Entropy of multiple bonds with restricted valence on the square lattice

Each edge of the infinite square lattice has a bond order from 0 to 2, and the four orders at a vertex must sum to 0, 4 or 8. All such assignments have weight 1. Bound κ = lim Z^(1/N), where Z sums these weights on a rectangle of N vertices, with the outgoing edges free. The entropy per vertex is ln κ.

Bounds are rounded outwards (lower ones down, upper ones up), and the gaps between them come from the printed numbers.

Let λₙ and μₙ be the growth factors of Z per row on an open strip and on a cylinder, with rows of n vertices. Building Z column by column instead uses a matrix S that is symmetric, because the weights are mirror symmetric. Rayleigh's principle for S, with half of a strip as trial vector, gives κ^(n−m) ≥ λₙ/λₘ for even m < n, and tr Sⁿ gives κⁿ ≤ μₙ for even n (Calkin–Wilf).

Each growth factor is the top eigenvalue of a transfer matrix T, in which a row stands for the n edges that lead to the next. Rows equivalent under spatial symmetry or exchanging 0 with 2 form one class. Entry (i, j) sums the weights of all rows of class j that can follow one of class i. Rows that are forbidden, or that nothing can follow, are left out.

With no vertices a row is one free edge, so λ₀ = 3.
Strip of 1, on 0, 1: T = [5 2; 4 3], so λ₁ = 7.
Strip of 2, on 00, 01, 02, 11: T = [5 6 4 2; 3 8 3 2; 4 6 5 1; 4 8 2 3] has the characteristic factor x² − 18x + 27, so λ₂ = 9 + 3√6 ≈ 16.348.
Cylinder of 2, joined both ways round, on 00, 01, 02, 11: T = [5 0 0 2; 0 5 0 0; 0 0 5 0; 4 0 0 3], so μ₂ = 7.
Strip of 3, on 000, 001, 002, 010, 011, 012, 020, 021, 101, 111: T = [5 6 8 2 6 2 4 4 2 2; 3 8 5 2 6 3 2 5 3 2; 4 5 9 2 5 2 4 5 2 1; 2 4 4 5 6 4 2 6 2 1; 3 6 5 3 8 3 2 4 3 2; 2 6 4 4 6 5 2 4 2 2; 4 4 8 2 4 2 5 6 2 0; 2 5 5 3 4 2 3 8 3 1; 2 6 4 2 6 2 2 6 5 2; 4 8 4 2 8 4 0 4 4 3] has the characteristic factor x³ − 45x² + 267x − 263, so λ₃ ≈ 38.189.
Cylinder of 3, on 000, 001, 002, 011, 012, 111: T = [3 0 6 6 0 0; 0 5 0 0 6 1; 2 0 7 4 0 0; 2 0 4 7 0 0; 0 6 0 0 5 1; 0 6 0 0 6 1] has the characteristic factor x² − 14x + 9, so μ₃ = 7 + 2√10 ≈ 13.325.
Cylinder of 4, on 0000, 0001, 0002, 0011, 0012, 0022, 0101, 0102, 0111, 0112, 0121, 0202, 1111: T = [5 0 0 12 0 8 0 0 0 0 4 4 2; 0 7 0 0 12 0 0 4 7 0 0 0 0; 0 0 17 0 0 0 4 0 0 10 0 0 0; 3 0 0 14 0 5 0 0 0 0 6 2 2; 0 6 0 0 12 0 0 5 6 0 0 0 0; 4 0 0 10 0 9 0 0 0 0 4 4 1; 0 0 8 0 0 0 7 0 0 12 0 0 0; 0 4 0 0 10 0 0 9 3 0 0 0 0; 0 7 0 0 12 0 0 3 9 0 0 0 0; 0 0 10 0 0 0 6 0 0 12 0 0 0; 2 0 0 12 0 4 0 0 0 0 7 2 2; 4 0 0 8 0 8 0 0 0 0 4 5 0; 4 0 0 16 0 4 0 0 0 0 8 0 3] has the characteristic factor x² − 34x + 73, so μ₄ = 17 + 6√6 ≈ 31.697.

Each eigenvalue lies between a Rayleigh quotient and the largest ratio (Tv)ᵢ/vᵢ of a positive vector (Collatz–Wielandt), and what follows uses those enclosures unrounded, or the exact values. The table skips some odd n, takes the best m, and gives the least gap so far in ln κ over the entropy, Δ ≈ 0.848 per vertex.
n | m | κ ≥ | κ ≤ | gap/Δ | time
1 | 0 | 2.3333 | – | – | <0.01 s
2 | 0 | 2.3344 | 2.6458 | 15% | <0.01 s
3 | 2 | 2.3359 | – | 15% | <0.01 s
4 | 2 | 2.3359 | 2.3728 | 1.8% | <0.01 s
5 | 4 | 2.3360 | – | 1.8% | <0.01 s
6 | 4 | 2.3360 | 2.3434 | 0.37% | 0.01 s
8 | 6 | 2.3360 | 2.3379 | 0.096% | 0.1 s
10 | 8 | 2.33605 | 2.33653 | 0.024% | 1 s
12 | 10 | 2.33605 | 2.33619 | 0.0071% | 13 s

Altogether 0.848461 ≤ ln κ ≤ 0.848522. With activities exp(∓0.02/2) for state 1, μ₁₂ gives κ ≤ 2.32081 and κ ≤ 2.35196. By convexity, with κ ≥ 2.33605, its share ρ of the edges obeys 0.327 ≤ ρ ≤ 0.340.